Uncertainty principles compared for a quadratic potential with a 1/r³ core in three dimensions

(a) A particle in three dimensions has H = −∇² + V with V = r² + 2/r³ (ħ²/2m = 1). E₀ is its lowest energy. Find which inequalities for the kinetic energy T bound E₀, and how well.
(b) E₀ is its lowest energy with angular momentum ℓ = 1. The rest is as in (a).

Bounds are rounded outwards (lower ones down, upper ones up). Gaps and percentages come from the rounded numbers as printed.

(a) The ground state has no node, so work among radial states. Here ∇²ψ = ψ″ + 2ψ′/r, with weight r².

The radial field r^q has divergence (q + 2)r^(q − 1), so Cauchy–Schwarz gives 4T⟨r^(2q)⟩ ≥ (q + 2)²⟨r^(q − 1)⟩². The power means ⟨r^k⟩^(1/k) grow with k.

Hardy, q = −1. T ≥ (1/4)⟨1/r²⟩, so H ≥ U = r² + 1/(4r²) + 2/r³, and
  r³(U − 109/40) = r⁵ − 109r³/40 + r/4 + 2 = r(r − 5/4)²(r² + 5r/2 + 157/80) + (r − 721/512)² + 4447/262144 ≥ 0
gives E₀ ≥ 109/40 > 2.72.

Coulomb, q = 0. With s = 1/⟨1/r⟩, T ≥ 1/s², while ⟨r²⟩ ≥ s² and ⟨1/r³⟩ ≥ 1/s³. So ⟨H⟩ ≥ F = s² + 1/s² + 2/s³, and
  s³(F − 19/6) = s⁵ − 19s³/6 + s + 2 = s(s − 4/3)²(s² + 8s/3 + 13/6) + (28/27)(s − 11/8)² + 17/432 ≥ 0
gives E₀ ≥ 19/6 > 3.16.

Heisenberg, q = 1. With s = √⟨r²⟩, T ≥ 9/(4s²), while ⟨r²⟩ = s² and ⟨1/r³⟩ ≥ 1/s³. So ⟨H⟩ ≥ F = s² + 9/(4s²) + 2/s³, and
  s³(F − 19/5) = s⁵ − 19s³/5 + 9s/4 + 2 = s(s − 29/20)²(s² + 29s/10 + 1003/400) + (2349/2000)(s − 13/10)² + 5069s/160000 + 3019/200000 ≥ 0
gives E₀ ≥ 19/5 = 3.8.

Upper bound. The mean energy of any trial state is at least E₀. Take ψ = φ = r⁴ e^(−7r/2), so that ψ′/φ = 4/r − 7/2. Averaging over the normalized φ², ⟨rⁿ⁺¹⟩/⟨rⁿ⟩ = (n + 11)/7, so ⟨1/r³⟩ = 343/720, ⟨1/r²⟩ = 49/90, ⟨1/r⟩ = 7/10 and ⟨r²⟩ = 132/49. Then
  kinetic = ⟨49/4 − 28/r + 16/r²⟩ = 49/4 − 98/5 + 392/45 = 49/36
  potential = ⟨r² + 2/r³⟩ = 132/49 + 343/360 = 64327/17640
and E₀ ≤ 49/36 + 64327/17640 = 88337/17640 < 5.01.

So 3.80 ≤ E₀ ≤ 5.01, a gap of 51% of the zero-point energy (2.39). Numerically (uncertified) E₀ ≈ 4.973. On the same scale the lower bounds 2.72, 3.16 and 3.80 miss it by 94%, 76% and 49%, and the upper by 1.5%.

(b) Writing ψ = rYf(r), with Y a spherical harmonic, makes f a radial function in 5 dimensions, with ∇²f = f″ + 4f′/r and weight r⁴.

The radial field r^q has divergence (q + 4)r^(q − 1), so Cauchy–Schwarz gives 4T⟨r^(2q)⟩ ≥ (q + 4)²⟨r^(q − 1)⟩².

Hardy, q = −1. T ≥ (9/4)⟨1/r²⟩, so H ≥ U = r² + 9/(4r²) + 2/r³, and
  r³(U − 19/5) = r⁵ − 19r³/5 + 9r/4 + 2 = r(r − 29/20)²(r² + 29r/10 + 1003/400) + (2349/2000)(r − 13/10)² + 5069r/160000 + 3019/200000 ≥ 0
gives E₀ ≥ 19/5 = 3.8.

Coulomb, q = 0. With s = 1/⟨1/r⟩, T ≥ 4/s², while ⟨r²⟩ ≥ s² and ⟨1/r³⟩ ≥ 1/s³. So ⟨H⟩ ≥ F = s² + 4/s² + 2/s³, and
  s³(F − 73/16) = s⁵ − 73s³/16 + 4s + 2 = s(s − 31/20)²(s² + 31s/10 + 529/200) + (3007/4000)(s − 8/5)² + 4079s/80000 + 236/3125 ≥ 0
gives E₀ ≥ 73/16 > 4.562.

Heisenberg, q = 1. With s = √⟨r²⟩, T ≥ 25/(4s²), while ⟨r²⟩ = s² and ⟨1/r³⟩ ≥ 1/s³. So ⟨H⟩ ≥ F = s² + 25/(4s²) + 2/s³, and
  s³(F − 65/12) = s⁵ − 65s³/12 + 25s/4 + 2 = s(s − 5/3)²(s² + 10s/3 + 35/12) + (25/54)(s − 2)² + 4/27 ≥ 0
gives E₀ ≥ 65/12 > 5.416.

Upper bound. Take f = φ = r^(7/2) e^(−7r/2), so that f′/φ = 7/(2r) − 7/2. Averaging over the normalized φ², ⟨rⁿ⁺¹⟩/⟨rⁿ⟩ = (n + 12)/7, so ⟨1/r³⟩ = 343/990, ⟨1/r²⟩ = 49/110, ⟨1/r⟩ = 7/11 and ⟨r²⟩ = 156/49. Then
  kinetic = ⟨49/4 − 49/(2r) + 49/(4r²)⟩ = 49/4 − 343/22 + 2401/440 = 931/440
  potential = ⟨r² + 2/r³⟩ = 156/49 + 343/495 = 94027/24255
and E₀ ≤ 931/440 + 94027/24255 < 5.993.

So 5.416 ≤ E₀ ≤ 5.993, a gap of 17% of the height above the bottom of the well (3.37). Numerically (uncertified) E₀ ≈ 5.9607. On the same scale the lower bounds 3.800, 4.562 and 5.416 miss it by 64%, 42% and 16%, and the upper by 0.96%.